Four charged spinless bosons on a sphere around a monopole

Four charged spinless bosons move on a continuous sphere of radius R = 1.5 bohr, pierced evenly by one flux quantum (all Landau levels, no Zeeman term). In units of R and ħ²/mR², and with kinetic momenta π, H = Σ½πᵢ² + ΣV over six pairs, with V = 1.5/r along the chord r. E is the lowest level with L = 2.

Bounds are rounded outwards (lower ones down, upper ones up); a tiny safety margin can shift even round values. Gaps come from the printed numbers.

Shells l = 1/2, 3/2, 5/2, 7/2, … have energies 0.25, 1.75, 4.25, 7.75, … This symmetry first occurs in the configuration (1/2)⁴, and has 1, 1, 2, 1, 2, 3, 1, … multiplets at kinetic energies 1, 2.5, 4, 5, 5.5, 6.5, 7, … So r ≤ 2 gives E ≥ 1 + 6 × 0.75 = 5.5.

In Legendre polynomials 1/r = ΣPₖ and r = 4/3 − (4/5)P₁ − (4/21)P₂ − … By exchange symmetry and angular momentum J, that state and the first of some other symmetries have these numbers of pairs.
pair | J | ⟨1/r⟩ = ⟨P₀⟩ + ⟨P₁⟩ + … | ⟨r⟩ | L = 2 | L = 1 | L = 3 | L = 0
(1/2)², symmetric | 1 | 1 + 1/9 = 10/9 | 56/45 | 6 | 3 | 3 | 3
(1/2)(3/2), symmetric | 1 | 1 − 2/9 + 1/5 = 44/45 | 464/315 | 0 | 5/2 | 0 | 3
(1/2)(3/2), symmetric | 2 | 1 + 2/5 + 1/25 = 36/25 | 176/175 | 0 | 1/2 | 3 | 0
For L = 2, first order is 1 + 1.5 × (6.6667), so E ≤ 11.001. Bazley's V ≥ Π(ΠV⁻¹Π)⁻¹Π, with Π projecting on this configuration, puts 1/⟨r⟩ for ⟨1/r⟩, giving 1 + 1.5 × (4.8214) ≈ 8.232, but the untouched levels start at 2.5, so only that much is proved.

Projecting V + c on all products under a kinetic cut leaves the others above cut − 6c. For example 1/(V + 2.9) ≈ 0.239 − 0.0555P₁ − 0.0351P₂ − 0.0243P₃ − … Against Rayleigh–Ritz there, relative to the Coulomb shift 8.06:
cut | multiplets | c | lower | upper | gap | time
5 | 4 | 0 | 5.000 | 9.621 | 57% | 9 ms
7 | 10 | 0 | 7.000 | 9.265 | 28% | 20 ms
10 | 21 | 0.1 | 8.796 | 9.165 | 4.6% | 40 ms
14 | 43 | 0.8 | 8.868 | 9.107 | 3.0% | 90 ms
20 | 100 | 1.8 | 8.916 | 9.079 | 2.0% | 0.30 s
26.5 | 212 | 2.9 | 8.947 | 9.064 | 1.5% | 1.8 s
At the last cut c = 0 would give 8.911. Altogether 8.947 ≤ E ≤ 9.064. In the trial state's main configurations, the projected (and trial) state has weight 0.661 (0.633) in (1/2)⁴, 0.264 (0.274) in (1/2)³(3/2), 0.018 (0.022) in (1/2)(3/2)³, 0.020 (0.021) in (1/2)²(3/2)² and 0.013 (0.017) in (1/2)³(5/2), and its pairs average P₁ ≈ −0.139 (−0.146), P₂ ≈ −0.038 (−0.044) and P₃ ≈ −0.008 (−0.011).

The same method encloses those other symmetries' lowest levels.
symmetry | first in | first order | lowest level | against E
L = 1 | (1/2)³(3/2) | 2.5 + 1.5 × (3.3333 + 2.4444 + 0.7200) ≈ 12.247 | [10.72, 10.99] | 1.656 to 2.043 above
L = 3 | (1/2)³(3/2) | 2.5 + 1.5 × (3.3333 + 4.3200) ≈ 13.980 | [11.32, 11.56] | 2.256 to 2.613 above
L = 0 | (1/2)³(3/2) | 2.5 + 1.5 × (3.3333 + 2.9333) ≈ 11.900 | [10.61, 10.91] | 1.546 to 1.963 above